Young-diagram inequalities for the SU(5) double sawtooth chain

For each n ∈ ℤ, the sites aₙ, bₙ and cₙ have five states (colours), P swaps two sites, and

H = Σₙ [2 [P(aₙ, bₙ) + P(aₙ, cₙ) + P(bₙ, aₙ₊₁) + P(cₙ, aₙ₊₁)] + P(aₙ, aₙ₊₁)].

Bound the ground-state energy per cell, e, in exact rationals.

Bounds and percentage ranges are rounded outwards (lower ends down, upper ends up), but values after ≈ are rounded to the nearest. The gap and percentages come from the printed bounds.

Averaged over n, let x = ⟨P(aₙ, bₙ) + P(aₙ, cₙ) + P(bₙ, aₙ₊₁) + P(cₙ, aₙ₊₁)⟩/4 and y = ⟨P(aₙ, aₙ₊₁)⟩, so that e = 8x + y. A block here is two groups of sites, with one coupling inside each and one between them. The sum P(A) of all swaps in a group equals Σ(column − row) over the boxes of its Young diagram, which has at most five rows and is written by row lengths. The swaps across are P(A; B) = P(A ∪ B) − P(A) − P(B), and α⊗β → γ gives the diagrams of A, B and A ∪ B. A block's lowest level, averaged over its images under the lattice's symmetries, is a linear inequality on the means, and a linear program combines these.

Single bonds give x ≥ −1 and y ≥ −1, so e ≥ −8 − 1 = −9. Such blocks of three, four or five gain nothing in x and y alone.

Blocks of up to six sites:
- 2P(a₁, a₂; b₁) − P(a₁, a₂) is least for [11]⊗[1] → [111], at 2(−3 + 1) − (−1) = −3, tied with [2]⊗[1] → [21], so 4x − y ≥ −3.
- P(a₁, b₁, c₁, b₂, c₂; a₂) is least for [2111]⊗[1] → [21111], at −9 + 5 = −4, so 4x + y ≥ −4 (the last optimum had −5).
Then e = (1/2)(4x − y) + (3/2)(4x + y) ≥ −3/2 − 6 = −15/2 = −7.5. An optimal point is x = −7/8, y = −1/2.

Bring in the uncoupled p = ⟨P(bₙ, cₙ)⟩, q = ⟨P(bₙ, cₙ₊₁) + P(cₙ, bₙ₊₁)⟩/2, r = ⟨P(bₙ, bₙ₊₁) + P(cₙ, cₙ₊₁)⟩/2 and t = ⟨P(aₙ, bₙ₊₁) + P(aₙ, cₙ₊₁) + P(bₙ, aₙ₊₂) + P(cₙ, aₙ₊₂)⟩/4, which must cancel in the end:
- P(a₁, b₁, c₁, a₂, b₂, c₂) is least in [21111], at −1 − 2 − 3 − 4 + 1 = −9, so 6x + y + 2p + 2q + 2r + 2t ≥ −9.
- 3P(a₁, b₂, c₂; a₂) − P(a₁, b₂, c₂) is least for [111]⊗[1] → [1111], at 3(−6 + 3) − (−3) = −6, tied with [21]⊗[1] → [211] and [3]⊗[1] → [31], so 6x + 3y − p − 2t ≥ −6.
- 4P(b₁, c₁, b₂, c₂; a₂) − P(b₁, c₁, b₂, c₂) is least for [1111]⊗[1] → [11111], at 4(−10 + 6) − (−6) = −10, tied with [211]⊗[1] → [2111], [31]⊗[1] → [311] and [4]⊗[1] → [41], so 8x − p − q − r ≥ −5.
- 2P(c₁, b₂; a₂) − P(c₁, b₂) is least for [11]⊗[1] → [111], at 2(−3 + 1) − (−1) = −3, tied with [2]⊗[1] → [21], so 4x − q ≥ −3.
- 2P(b₁, b₂; a₂) − P(b₁, b₂) is least for [11]⊗[1] → [111], at 2(−3 + 1) − (−1) = −3, tied with [2]⊗[1] → [21], so 4x − r ≥ −3.
Then e = (1/11)(4x − y) + (3/11)(6x + y + 2p + 2q + 2r + 2t) + (3/11)(6x + 3y − p − 2t) + (3/11)(8x − p − q − r) + (3/11)(4x − q) + (3/11)(4x − r) ≥ −3/11 − 27/11 − 18/11 − 15/11 − 9/11 − 9/11 = −81/11 ≈ −7.3636. An optimal point is x = −19/22, y = −5/11, p = −1, q = −5/11, r = −5/11, t = 5/22.

All two-group blocks of up to six among seven consecutive sites (ordered a₁, b₁, c₁, a₂, …), with 9 unknowns, stay at −81/11. The uncoupled p, q, r and t were picked with hindsight, by trying subsets of the means in this program's certificate.

From above, take products of antisymmetrized blocks. A swap is −1 inside one, and between blocks its mean is the chance of equal colours. Periods of 1, 2, 3 and 4 cells were searched.
- Single sites, repeated every two cells: give colour 1 to a₁, colour 2 to b₁, c₁, b₂, c₂ and colour 3 to a₂. Then x = 0 and y = 0, so e ≤ 0.
- Pairs, repeated every two cells: antisymmetrize a₁b₁ in colours {1, 2} and c₁a₂ in colours {3, 4}; give colour 5 to b₂, c₂. Then x = (−2×1 + 6×0)/8 = −1/4 and y = 0, so e ≤ −2.
- Up to five sites, repeated every three cells: antisymmetrize a₁b₁c₁a₂ in colours {1, 2, 3, 4} and b₂c₂a₃b₃c₃ in a singlet. Then x = (−8×1 + 4×1/5)/12 = −3/5 and y = (−1 + 2×1/5)/3 = −1/5, so e ≤ −5.

Numerically, weighted clusters of 7 sites certify e ≥ −6.855 (0.2 s for the best cluster tried), and a matrix-product state of bond dimension 32 certifies e ≤ −5.953 (32 s). The gap between the rational bounds −81/11 and −5 is 2.36, about 30% of the best upper bound's depth below the infinite-temperature energy of 1.8. By the numerical bounds, the rational lower bound's own error is 21 to 60% of that gap.

The matrix-product state has x = −0.712, y = −0.258, p = −0.995, q = −0.023, r = −0.022 and t = 0.237 (uncertified).

With coupling J on the y bonds, e = 8x + Jy. Keep to coupled pairs. Other blocks then matter too:
- P(a₁, b₁, c₁, b₂, a₃; a₂) is least for [2111]⊗[1] → [21111], at −9 + 5 = −4, so 3x + 2y ≥ −4.

J | optimal x, y | e ≥
0 to 2 | −7/8, −1/2 | −7 − (1/2)J
2 to 16/3 | −4/5, −4/5 | −32/5 − (4/5)J
16/3 to 8 | −2/3, −1 | −16/3 − J